Ising chain, with J₁, J₂, J₄, K, L and h

An infinite chain has spins σ = ±1. The energy is the sum over i of w = J₁σᵢ₋₁σᵢ + J₂σᵢ₋₂σᵢ + J₄σᵢ₋₄σᵢ + Kσᵢ₋₃σᵢ₋₂σᵢ₋₁σᵢ + Lσᵢ₋₄σᵢ₋₂σᵢ − hσᵢ. Bound the least energy per site, E₀, over all sequences, for (J₁, J₂, J₄, K, L, h) = (−5, 9, 6, 5, −7, 7), (−4, 6, 4, −4, −3, 2) and (2, 4, 5, 5, −3, 8).

A sequence is a walk v → v′ on 16 states, the last four symbols, and w(x) is the cost of appending x. For any function u, u(v′) − u(v) telescopes, so E₀ ≥ min [w + u(v′) − u(v)] over all steps. Any cycle's mean cost is an upper bound, and the best u reaches the minimum mean cycle.

For (−5, 9, 6, 5, −7, 7), no step is cheaper than appending + to −+−+, so E₀ ≥ −5 − 9 − 6 − 5 − 7 − 7 = −39.

v | w(+) | w(−)
++++ | 1 | −1
+++− | 1 | −1
++−+ | −13 | 13
++−− | 7 | −7
+−++ | −9 | 9
+−+− | 11 | −11
+−−+ | −3 | 3
+−−− | −3 | 3
−+++ | 3 | −3
−++− | 3 | −3
−+−+ | −39 | 39
−+−− | −19 | 19
−−++ | −7 | 7
−−+− | 13 | −13
−−−+ | −29 | 29
−−−− | −29 | 29

Write the state as abde. A linear program finds the best polynomial u of each degree.
Karp's algorithm finds the cycle (+++−−−−), which gives E₀ ≤ −73/7. Gaps are relative to the full range of the energy per site, from the minimum to the maximum mean cycle, 276/7.
Degree 1, 4 coefficients: u = a + 6d + 2e gives E₀ ≥ −25, a gap of 37%.
Degree 2, 10 coefficients: u = (3a + 24d + 21e − 3ab − 7ad − 3ae + 7bd − 20be + 10de)/4 gives E₀ ≥ −12, a gap of 4.0%.
Degree 3, 14 coefficients: u = (4a + 4b + 13d + 9e + 2ab − 5ad − 3ae + 7bd − 9be + 8de − abd + 5abe)/2 gives E₀ ≥ −11, a gap of 1.4%.
Degree 4, 15 coefficients: u = (7a + 9b + 40d + 38e − 18ad + 11bd − 36be + 22de + 9abd − 13abde)/7 gives E₀ ≥ −73/7. Then no excess Δ = w + u(v′) − u(v) + 73/7 is negative:

v | u | Δ(+) | Δ(−)
++++ | 69/7 | 80/7 | 44/7
+++− | 47/7 | 0 | 0
++−+ | −33/7 | 124/7 | 88/7
++−− | −19/7 | 176/7 | 0
+−++ | 109/7 | 0 | 52/7
+−+− | −109/7 | 24 | 80/7
+−−+ | 5 | 20 | 16/7
+−−− | −43/7 | 88/7 | 0
−+++ | 99/7 | 64/7 | 0
−++− | 25/7 | 36/7 | 8/7
−+−+ | −13 | 0 | 328/7
−+−− | −25/7 | 0 | 188/7
−−++ | 123/7 | 0 | 24/7
−−+− | −43/7 | 116/7 | 0
−−−+ | −1 | 0 | 240/7
−−−− | −137/7 | 0 | 276/7

Δ vanishes along −−−− → −−−+ → −−++ → −+++ → +++− → ++−− → +−−− → −−−−, which repeats (+++−−−−), so E₀ = (3J₁ − J₂ − 5J₄ − K + 3L + h)/7 = −73/7. No other cycle ties. A cheapest fault, …(+++−−−−) ++−−−− (+++−−−−)…, pays 24/7 on −−++ → −++− and 8/7 on −++− → ++−−, or 32/7 in all. Now vary K alone. As E₀ is concave, certificates at the crossings and limits (not shown) prove the whole table.

a ground state | E₀ | range
(+) | K − 4 | K ≤ −11
(++−−−−) | (K − 34)/3 | −11 ≤ K ≤ 17/5
(+++−−−−) | (−68 − K)/7 | 17/5 ≤ K ≤ 9
(+−−) | (−24 − K)/3 | 9 ≤ K ≤ 21/2
(+++−) | −1 − K | K ≥ 21/2

For (−4, 6, 4, −4, −3, 2), no step is cheaper than appending + to −−−+, so E₀ ≥ −4 − 6 − 4 − 4 − 3 − 2 = −23.

v | w(+) | w(−)
++++ | −3 | 3
+++− | 13 | −13
++−+ | −1 | 1
++−− | −1 | 1
+−++ | 5 | −5
+−+− | 5 | −5
+−−+ | −9 | 9
+−−− | 7 | −7
−+++ | −5 | 5
−++− | 11 | −11
−+−+ | −15 | 15
−+−− | −15 | 15
−−++ | 3 | −3
−−+− | 3 | −3
−−−+ | −23 | 23
−−−− | −7 | 7

Karp's algorithm finds the cycle (++−−−−), which gives E₀ ≤ −25/3. Gaps are relative to the full range, 113/6.
Degree 1, 4 coefficients: u = 5d/2 gives E₀ ≥ −18, a gap of 51%.
Degree 2, 10 coefficients: u = (3a + b + 5d + 3e + 3ab − 5ad + 3ae − 6be + 4de)/2 gives E₀ ≥ −9, a gap of 3.5%.
Degree 3, 14 coefficients: u = (3a + b + 11d + 7e + 4ab − 19ad + 8ae − 17be + 14de − 6abe)/6 gives E₀ ≥ −25/3. Then no excess Δ = w + u(v′) − u(v) + 25/3 is negative:

v | u | Δ(+) | Δ(−)
++++ | 1 | 16/3 | 28/3
+++− | −1 | 64/3 | 8/3
++−+ | −1 | 46/3 | 0
++−− | 19/3 | 6 | 0
+−++ | 7 | 32/3 | 0
+−+− | −31/3 | 40/3 | 12
+−−+ | 5 | 10/3 | 40/3
+−−− | −3 | 38/3 | 0
−+++ | 13/3 | 0 | 8
−++− | 11/3 | 44/3 | 0
−+−+ | −31/3 | 32/3 | 70/3
−+−− | −5/3 | 0 | 22
−−++ | 9 | 20/3 | 0
−−+− | 1 | 0 | 8/3
−−−+ | −17/3 | 0 | 38
−−−− | −13/3 | 0 | 46/3

Δ vanishes along −−−− → −−−+ → −−++ → −++− → ++−− → +−−− → −−−−, which repeats (++−−−−), so E₀ = (J₁ − J₂ − J₄ + K + 3L + h)/3 = −25/3. No other cycle ties. A cheapest fault, …(++−−−−) ++−−++−−−− (++−−−−)…, pays 6 on ++−− → +−−+ and 10/3 on +−−+ → −−++, or 28/3 in all. Now vary K alone.

a ground state | E₀ | range
(++−−) | K − 2 | K ≤ −15/2
(++−−−−) | (K − 21)/3 | −15/2 ≤ K ≤ 6/5
(+++−−−−) | (−45 − K)/7 | 6/5 ≤ K ≤ 37/4
(+++−) | (3 − 2K)/2 | K ≥ 37/4

For (2, 4, 5, 5, −3, 8), no step is cheaper than appending + to −−−−, so E₀ ≥ −2 − 4 − 5 − 5 − 3 − 8 = −27.

v | w(+) | w(−)
++++ | 5 | −5
+++− | −9 | 9
++−+ | −7 | 7
++−− | −1 | 1
+−++ | −5 | 5
+−+− | 1 | −1
+−−+ | 3 | −3
+−−− | −11 | 11
−+++ | 1 | −1
−++− | −13 | 13
−+−+ | −23 | 23
−+−− | −17 | 17
−−++ | −9 | 9
−−+− | −3 | 3
−−−+ | −13 | 13
−−−− | −27 | 27

Karp's algorithm finds the cycle (+++−+−−+−), which gives E₀ ≤ −55/9. Gaps are relative to the full range, 298/9.
Degree 1, 4 coefficients: u = (11e − 7b)/2 gives E₀ ≥ −16, a gap of 30%.
Degree 2, 10 coefficients: u = (5a + 5b + 11d + 11e + 2ab − 9ad − 2ae − 4be)/2 gives E₀ ≥ −10, a gap of 12%.
Degree 3, 14 coefficients: nothing is gained, and the gap stays at 12%.
Degree 4, 15 coefficients: u = (49a + 45b + 95d + 95e − 16ab − 39ad − 16bd − 29be − 26de − 50abde)/18 gives E₀ ≥ −55/9. Then no excess Δ = w + u(v′) − u(v) + 55/9 is negative:

v | u | Δ(+) | Δ(−)
++++ | 6 | 100/9 | 20/9
+++− | 64/9 | 0 | 20/9
++−+ | 10 | 22/9 | 0
++−− | −52/9 | 122/9 | 40/9
+−++ | 40/3 | 0 | 0
+−+− | −28/9 | 20/3 | 0
+−−+ | 8/3 | 34/3 | 0
+−−− | −76/9 | 2/9 | 0
−+++ | 110/9 | 8/9 | 0
−++− | 20/9 | 8/9 | 100/9
−+−+ | −32/9 | 0 | 266/9
−+−− | −74/9 | 0 | 206/9
−−++ | 44/9 | 40/9 | 112/9
−−+− | −4/9 | 0 | 4/3
−−−+ | −10/3 | 4/3 | 22
−−−− | −230/9 | 4/3 | 298/9

Δ vanishes along −−+− → −+−+ → +−++ → −+++ → +++− → ++−+ → +−+− → −+−− → +−−+ → −−+−, which repeats (+++−+−−+−), so E₀ = (J₂ + 5L − 3J₁ − 3J₄ − 3K − h)/9 = −55/9. No other cycle ties. A cheapest fault, …(+++−+−−+−) ++−+−−+− (+++−+−−+−)…, pays 8/9 on −++− → ++−+. Now vary h ≥ 0 alone.

a ground state | E₀ | range
(+−−) | (h − 25)/3 | 0 ≤ h ≤ 7
(+++−+−−+−) | (−47 − h)/9 | 7 ≤ h ≤ 67/7
(+++−) | (−3 − h)/2 | 67/7 ≤ h ≤ 13
(++++−) | (−1 − 3h)/5 | 13 ≤ h ≤ 33
(+) | 13 − h | h ≥ 33